A lower bound worked in full for H₃SiCHS with C–S at 1.9 Å, (4e, 4o)

The model geometry is Cs, with these bond lengths in Å: C–S 1.62; Si–C 1.89; C–H1 1.10; Si–H2 1.48; Si–H3, Si–H4 1.49. Angles: S–C–Si 124°, H2–Si–C 110°, H3–Si–C 109°, H1–C–Si 117°. Dihedrals: H3–Si–C–S 121°, H2–Si–C–S 0°, H1–C–Si–H2 180°. From there C–S is set to 1.9 Å, the pieces moving rigidly. H is the Coulomb Hamiltonian of 4 electrons in the 4 natural orbitals of a ¹A′ CASSCF/cc-pVDZ solution, with 18 inner orbitals (15 a′, 3 a″) kept full.

Orbitals (Cs labels; main atomic weights):
1 (a′): σ(C–S); S 3p 51%, C 2p 37%
2 (a″): π(C–S); S 3p 58%, C 2p 40%
3 (a″): π*(C–S); C 2p 56%, S 3p 41%
4 (a′): σ*(C–S); S 3p 45%, C 2p 32%

With E_pq = Σ_σ a†_pσ a_qσ, and leaving out the constant energy of the nuclei and inner orbitals, H = Σ h_pq E_pq + ½ Σ (pq|rs)(E_pq E_rs − δ_qr E_ps). The integrals below, rounded to whole millihartrees (mEh), define this finite model, whose lower bounds say nothing about the continuum. Those not related to them by permutation symmetry are zero.
h₁₁ = −1816, h₂₂ = −1499, h₃₃ = −1374, h₄₄ = −1331, h₁₄ = −71, h₂₃ = −10
(11|11) = 507, (22|22) = 376, (33|33) = 413, (44|44) = 522, (11|22) = 391, (11|33) = 398, (11|44) = 500, (22|33) = 382, (22|44) = 400, (33|44) = 419
(12|12) = 27, (13|13) = 18, (14|14) = 140, (23|23) = 132, (24|24) = 21, (34|34) = 28
(11|14) = 46, (11|23) = 18, (12|13) = 8, (12|24) = 1, (12|34) = 24, (13|24) = 14, (13|34) = 11, (14|22) = 11, (14|23) = 106, (14|33) = 45, (14|44) = 53, (22|23) = −6, (23|33) = 35, (23|44) = 22, (24|34) = 3

Enclose its lowest singlet energy E by a trial state and a certificate short enough to check.

Energy bounds are rounded outwards (lower ones down, upper ones up), and floors on eigenvalues and the certificate's constant are rounded down. Gaps come from the printed energies.

The determinant Φ with occupations |2200⟩ has E₀ = 2h₁₁ + 2h₂₂ + (11|11) + (22|22) + 4(11|22) − 2(12|12) = −4237. These orthogonal functions have its spin:
E₃₂²Φ/2, with coupling to Φ (23|23) = 132, lies −2h₂₂ + 2h₃₃ − (22|22) + (33|33) − 4(11|22) + 4(11|33) + 2(12|12) − 2(13|13) = 333 above it
E₃₂E₄₁Φ, with squared norm 4 and coupling to Φ −2(13|24) + 4(14|23) = 396
E₄₁²Φ/2, with coupling to Φ (14|14) = 140
E₃₁²E₄₂²Φ/4, with coupling to Φ 0
On Φ and these, H − E₀ has the lower triangle [0; 132, 333; 396, 376, 3728; 140, 0, 376, 1033; 0, 140, 396, 132, 1382]. The coefficients 1, −0.28, −0.07, −0.11, 0.05 give E ≤ −4237 − 87.4457/1.1126 ≤ −4315.59. Full CI, which is numerically exact, gives E ≤ −4319.644, so the correlation energy E₀ − E is 82.644 mEh.

On 4 electrons, H is a sum over pairs of K = (h + h′)/3 + v, where h and h′ act on the pair's two electrons and v is their repulsion. A singlet has on average 3 singlet and 3 triplet pairs. Each costs at least K's lowest eigenvalue for its spin (the D condition). The normalized pair 11 has 2×(−1816)/3 + 507 = −703.7, and 12 has (−1816 − 1499)/3 + 391 ± 27. Here are K's blocks, as rounded lower triangles, each with a floor on its eigenvalues that was proved by exact elimination.
Singlet 11, 14, 22, 23, 33, 44: [−703.7; 31.6, −409.0; 27.0, 1.4, −623.3; 11.3, 38.0, −13.2, −443.7; 18.0, 15.6, 132.0, 44.8, −503.0; 140.0, 41.5, 21.0, 4.2, 28.0, −365.3] ≥ −759.0
Singlet 12, 13, 24, 34: [−687.0; 22.7, −647.3; −11.7, 130.0, −522.3; 120.0, 32.3, 21.7, −454.7] ≥ −752.2
Triplet 12, 13, 24, 34: [−741.0; 6.7, −683.3; 13.7, −82.0, −564.3; −92.0, −10.3, 15.7, −510.7] ≥ −776.4
Triplet 14, 23: [−689.0; 10.0, −707.7] ≥ −712.1
So E ≥ −3×759.0 − 3×776.4 = −4606.2, a gap of 347% of the correlation energy.

Holes give the Q condition. The full shell has the Fock elements F₁₁ = −1816 + 507 + 2×391 − 27 + 2×398 − 18 + 2×500 − 140 = 1084, F₂₂ = −1499 + 376 + 2×391 − 27 + 2×382 − 132 + 2×400 − 21 = 1043, F₃₃ = −1374 + 413 + 2×398 − 18 + 2×382 − 132 + 2×419 − 28 = 1259, F₄₄ = −1331 + 522 + 2×500 − 140 + 2×400 − 21 + 2×419 − 28 = 1640, F₁₄ = 128 and F₂₃ = 88, and the energy tr(h + F) = −994. Its 4 holes have −F for h and the same repulsion, and form 3 singlet and 3 triplet pairs.
Singlet 11, 14, 22, 23, 33, 44: [−215.7; 4.7, −268.0; 27.0, 1.4, −319.3; 11.3, 38.0, −50.0, −253.3; 18.0, 15.6, 132.0, 8.0, −426.3; 140.0, 14.6, 21.0, 4.2, 28.0, −571.3] ≥ −622.4
Singlet 12, 13, 24, 34: [−291.0; −3.3, −365.0; −30.7, 130.0, −473.3; 120.0, 13.3, −4.3, −519.3] ≥ −571.8
Triplet 12, 13, 24, 34: [−345.0; −19.3, −401.0; 32.7, −82.0, −515.3; −92.0, 8.7, −10.3, −575.3] ≥ −607.7
Triplet 14, 23: [−548.0; 10.0, −517.3] ≥ −551.0
So E ≥ −994 − 3×622.4 − 3×607.7 = −4684.3, a gap of 441%.

Subtracting squares first does better. Let γ_pq = ⟨E_pq⟩ and Γ_pq,rs = Σ_στ ⟨a†_pσ a†_qτ a_sτ a_rσ⟩ = Γ_qp,sr = Γ_rs,pq in a real state, so that ⟨H⟩ = Σ h_pq γ_pq + ½ Σ (pr|qs) Γ_pq,rs. ‖B‖² is ⟨B†B⟩ summed over any spin components, P†_pq = a†_p↑a†_q↓ + a†_q↑a†_p↓ (one term if p = q), and σ_pq = a†_p σ a_q with Pauli's matrices.
s₁ = ‖E₂₃ + 0.96E₁₄ + 0.45E₃₂ + 0.26E₄₁‖² = 0.0676γ₁₁ + 0.2025γ₂₂ + γ₃₃ + 0.9216γ₄₄ + 0.9892Γ₁₄,₄₁ + 1.2025Γ₂₃,₃₂ + 0.4992Γ₁₁,₄₄ + 1.384Γ₁₂,₄₃ + 2.154Γ₁₃,₄₂ + 0.9Γ₂₂,₃₃
s₂ = ‖σ₁₁ + 0.68σ₄₄ − 0.43σ₁₄‖² = 3γ₁₁ + 1.9419γ₄₄ − 2.58γ₁₄ − 3Γ₁₁,₁₁ − 1.7298Γ₁₄,₁₄ − 2.9049Γ₁₄,₄₁ − 1.3872Γ₄₄,₄₄ + 2.58Γ₁₁,₁₄ + 1.7544Γ₁₄,₄₄
s₃ = ‖P†₁₁ + 0.19P†₂₂ + 0.14P†₄₄ + 0.08P†₃₃‖² = 1.0621 − γ₁₁ − 0.0361γ₂₂ − 0.0064γ₃₃ − 0.0196γ₄₄ + 0.5Γ₁₁,₁₁ + 0.01805Γ₂₂,₂₂ + 0.0032Γ₃₃,₃₃ + 0.0098Γ₄₄,₄₄ + 0.19Γ₁₁,₂₂ + 0.08Γ₁₁,₃₃ + 0.14Γ₁₁,₄₄ + 0.0152Γ₂₂,₃₃ + 0.0266Γ₂₂,₄₄ + 0.0112Γ₃₃,₄₄
s₄ = ‖P†₂₂ − 0.3P†₂₃ + 0.27P†₃₃‖² = 1.2529 − 1.09γ₂₂ − 0.1629γ₃₃ + 0.762γ₂₃ + 0.5Γ₂₂,₂₂ + 0.09Γ₂₃,₂₃ + 0.09Γ₂₃,₃₂ + 0.03645Γ₃₃,₃₃ − 0.6Γ₂₂,₂₃ + 0.27Γ₂₂,₃₃ − 0.162Γ₂₃,₃₃
s₅ = ‖E₁₄ + 0.17E₃₃ + 0.16E₃₂ + 0.13E₄₁‖² = 0.0169γ₁₁ + 0.0256γ₂₂ + 0.0289γ₃₃ + γ₄₄ + 0.0544γ₂₃ + 1.0169Γ₁₄,₄₁ + 0.0256Γ₂₃,₃₂ + 0.0289Γ₃₃,₃₃ + 0.26Γ₁₁,₄₄ + 0.32Γ₁₂,₄₃ + 0.0416Γ₁₃,₄₂ + 0.3842Γ₁₃,₄₃ + 0.0544Γ₂₃,₃₃
s₆ = ‖P†₁₁ + 0.71P†₂₃ + 0.64P†₁₄ − 0.44P†₂₂‖² = 3.021 − 1.4096γ₁₁ − 0.6977γ₂₂ − 0.5041γ₃₃ − 0.4096γ₄₄ − 1.28γ₁₄ + 0.6248γ₂₃ + 0.5Γ₁₁,₁₁ + 0.4096Γ₁₄,₁₄ + 0.4096Γ₁₄,₄₁ + 0.0968Γ₂₂,₂₂ + 0.5041Γ₂₃,₂₃ + 0.5041Γ₂₃,₃₂ + 1.28Γ₁₁,₁₄ − 0.44Γ₁₁,₂₂ + 1.42Γ₁₁,₂₃ − 0.5632Γ₁₄,₂₂ + 0.9088Γ₁₄,₂₃ + 0.9088Γ₁₄,₃₂ − 0.6248Γ₂₂,₂₃
s₇ = ‖E₁₂ + 0.49E₄₃ + 0.13E₁₃‖² = γ₂₂ + 0.257γ₃₃ + 0.26γ₂₃ + Γ₁₂,₂₁ + 0.0169Γ₁₃,₃₁ + 0.2401Γ₃₄,₄₃ + 0.26Γ₁₂,₃₁ + 0.98Γ₁₃,₂₄ + 0.1274Γ₁₃,₃₄
s₈ = ‖E₁₃ + 0.66E₂₄ + 0.1E₄₂‖² = 0.01γ₂₂ + γ₃₃ + 0.4356γ₄₄ + Γ₁₃,₃₁ + 0.4456Γ₂₄,₄₂ + 0.2Γ₁₂,₃₄ + 1.32Γ₁₄,₃₂ + 0.132Γ₂₂,₄₄
s₉ = ‖E₁₄ + 0.17E₃₂ + 0.13E₄₁ − 0.06E₂₂‖² = 0.0169γ₁₁ + 0.0325γ₂₂ + γ₄₄ + 1.0169Γ₁₄,₄₁ + 0.0036Γ₂₂,₂₂ + 0.0289Γ₂₃,₃₂ + 0.26Γ₁₁,₄₄ − 0.1356Γ₁₂,₄₂ + 0.34Γ₁₂,₄₃ + 0.0442Γ₁₃,₄₂ − 0.0204Γ₂₂,₂₃

In ⟨H⟩ − 95s₁ − 17.1s₂ − 155s₃ − 68.4s₄ − 122s₅ − 10s₆ − 46.4s₇ − 37.8s₈ − 63s₉, these coefficients change:
constant: −1.0621×155 − 1.2529×68.4 − 3.021×10 ≥ −280.54
γ₁₁: −1816 − 0.0676×95 − 3×17.1 + 155 − 0.0169×122 + 1.4096×10 − 0.0169×63 ≈ −1707.75
γ₂₂: −1499 − 0.2025×95 + 0.0361×155 + 1.09×68.4 − 0.0256×122 + 0.6977×10 − 46.4 − 0.01×37.8 − 0.0325×63 ≈ −1483.06
γ₃₃: −1374 − 95 + 0.0064×155 + 0.1629×68.4 − 0.0289×122 + 0.5041×10 − 0.257×46.4 − 37.8 ≈ −1505.08
γ₄₄: −1331 − 0.9216×95 − 1.9419×17.1 + 0.0196×155 − 122 + 0.4096×10 − 0.4356×37.8 − 63 ≈ −1646.09
γ₁₄: −142 + 2.58×17.1 + 1.28×10 ≈ −85.08
γ₂₃: −20 − 0.762×68.4 − 0.0544×122 − 0.6248×10 − 0.26×46.4 ≈ −97.07
Γ₁₁,₁₁: 253.5 + 3×17.1 − 0.5×155 − 0.5×10 = 222.3
Γ₁₂,₂₁: 27 − 46.4 = −19.4
Γ₁₃,₃₁: 18 − 0.0169×46.4 − 37.8 ≈ −20.58
Γ₁₄,₁₄: 500 + 1.7298×17.1 − 0.4096×10 ≈ 525.48
Γ₁₄,₄₁: 140 − 0.9892×95 + 2.9049×17.1 − 1.0169×122 − 0.4096×10 − 1.0169×63 ≈ −96.52
Γ₂₂,₂₂: 188 − 0.01805×155 − 0.5×68.4 − 0.0968×10 − 0.0036×63 ≈ 149.81
Γ₂₃,₂₃: 382 − 0.09×68.4 − 0.5041×10 ≈ 370.8
Γ₂₃,₃₂: 132 − 1.2025×95 − 0.09×68.4 − 0.0256×122 − 0.5041×10 − 0.0289×63 ≈ 1.62
Γ₂₄,₄₂: 21 − 0.4456×37.8 ≈ 4.16
Γ₃₃,₃₃: 206.5 − 0.0032×155 − 0.03645×68.4 − 0.0289×122 ≈ 199.99
Γ₃₄,₄₃: 28 − 0.2401×46.4 ≈ 16.86
Γ₄₄,₄₄: 261 + 1.3872×17.1 − 0.0098×155 ≈ 283.2
Γ₁₁,₁₄: 92 − 2.58×17.1 − 1.28×10 ≈ 35.08
Γ₁₁,₂₂: 27 − 0.19×155 + 0.44×10 = 1.95
Γ₁₁,₂₃: 16 − 1.42×10 = 1.8
Γ₁₁,₃₃: 18 − 0.08×155 = 5.6
Γ₁₁,₄₄: 140 − 0.4992×95 − 0.14×155 − 0.26×122 − 0.26×63 ≈ 22.78
Γ₁₂,₃₁: 16 − 0.26×46.4 ≈ 3.94
Γ₁₂,₃₄: 28 − 0.2×37.8 = 20.44
Γ₁₂,₄₂: 22 + 0.1356×63 ≈ 30.54
Γ₁₂,₄₃: 212 − 1.384×95 − 0.32×122 − 0.34×63 = 20.06
Γ₁₃,₂₄: 48 − 0.98×46.4 ≈ 2.53
Γ₁₃,₃₄: 22 − 0.1274×46.4 ≈ 16.09
Γ₁₃,₄₂: 212 − 2.154×95 − 0.0416×122 − 0.0442×63 ≈ −0.49
Γ₁₃,₄₃: 90 − 0.3842×122 ≈ 43.13
Γ₁₄,₂₂: 2 + 0.5632×10 ≈ 7.63
Γ₁₄,₂₃: 48 − 0.9088×10 ≈ 38.91
Γ₁₄,₃₂: 28 − 0.9088×10 − 1.32×37.8 ≈ −30.98
Γ₁₄,₄₄: 106 − 1.7544×17.1 ≈ 76
Γ₂₂,₂₃: −12 + 0.6×68.4 + 0.6248×10 + 0.0204×63 ≈ 36.57
Γ₂₂,₃₃: 132 − 0.9×95 − 0.0152×155 − 0.27×68.4 ≈ 25.68
Γ₂₂,₄₄: 21 − 0.0266×155 − 0.132×37.8 ≈ 11.89
Γ₂₃,₃₃: 70 + 0.162×68.4 − 0.0544×122 ≈ 74.44
Γ₃₃,₄₄: 28 − 0.0112×155 ≈ 26.26
Sharing each, unrounded, among its equal moments gives new integrals, and a new K.
Singlet 11, 14, 22, 23, 33, 44: [−693.90; 4.75, −688.99; 1.95, 5.40, −689.09; 1.27, 3.96, 2.98, −623.62; 5.60, 15.56, 25.68, 29.76, −603.41; 22.78, 33.69, 11.89, 4.24, 26.26, −530.99] ≥ −697.16
Singlet 12, 13, 24, 34: [−692.00; 3.79, −693.53; 2.09, 1.02, −638.89; 20.25, 15.43, 8.82, −614.53] ≥ −696.98
Triplet 12, 13, 24, 34: [−653.20; −0.15, −652.36; −0.09, 1.51, −647.21; 0.19, 0.66, 2.82, −648.25] ≥ −653.25
Triplet 14, 23: [−495.94; 34.95, −626.86] ≥ −635.61
So E ≥ −280.54 − 3×697.16 − 3×653.25 = −4331.77, a gap of 15%, and with the short trial state −4331.77 ≤ E ≤ −4315.59.

What each square buys, with the weights optimized afresh each time:
square | E ≥ with those up to it | E ≥ with all but it
s₁ | −4476.2 | −4495.0
s₂ | −4440.8 | −4403.4
s₃ | −4384.9 | −4394.4
s₄ | −4376.0 | −4368.0
s₅ | −4363.1 | −4344.4
s₆ | −4352.0 | −4337.8
s₇ | −4343.2 | −4350.9
s₈ | −4337.4 | −4339.7
s₉ | −4331.4 | −4337.4

A semidefinite program over all squares of aa, a†a† and a†a (DQG) certifies −4323.15 (a gap of 4.2%, in 0.02 s). Adding T1 and T2′, the sums of two squares of cubic operators whose three-electron terms cancel, gives −4319.962 (a gap of 0.38%, in 0.05 s).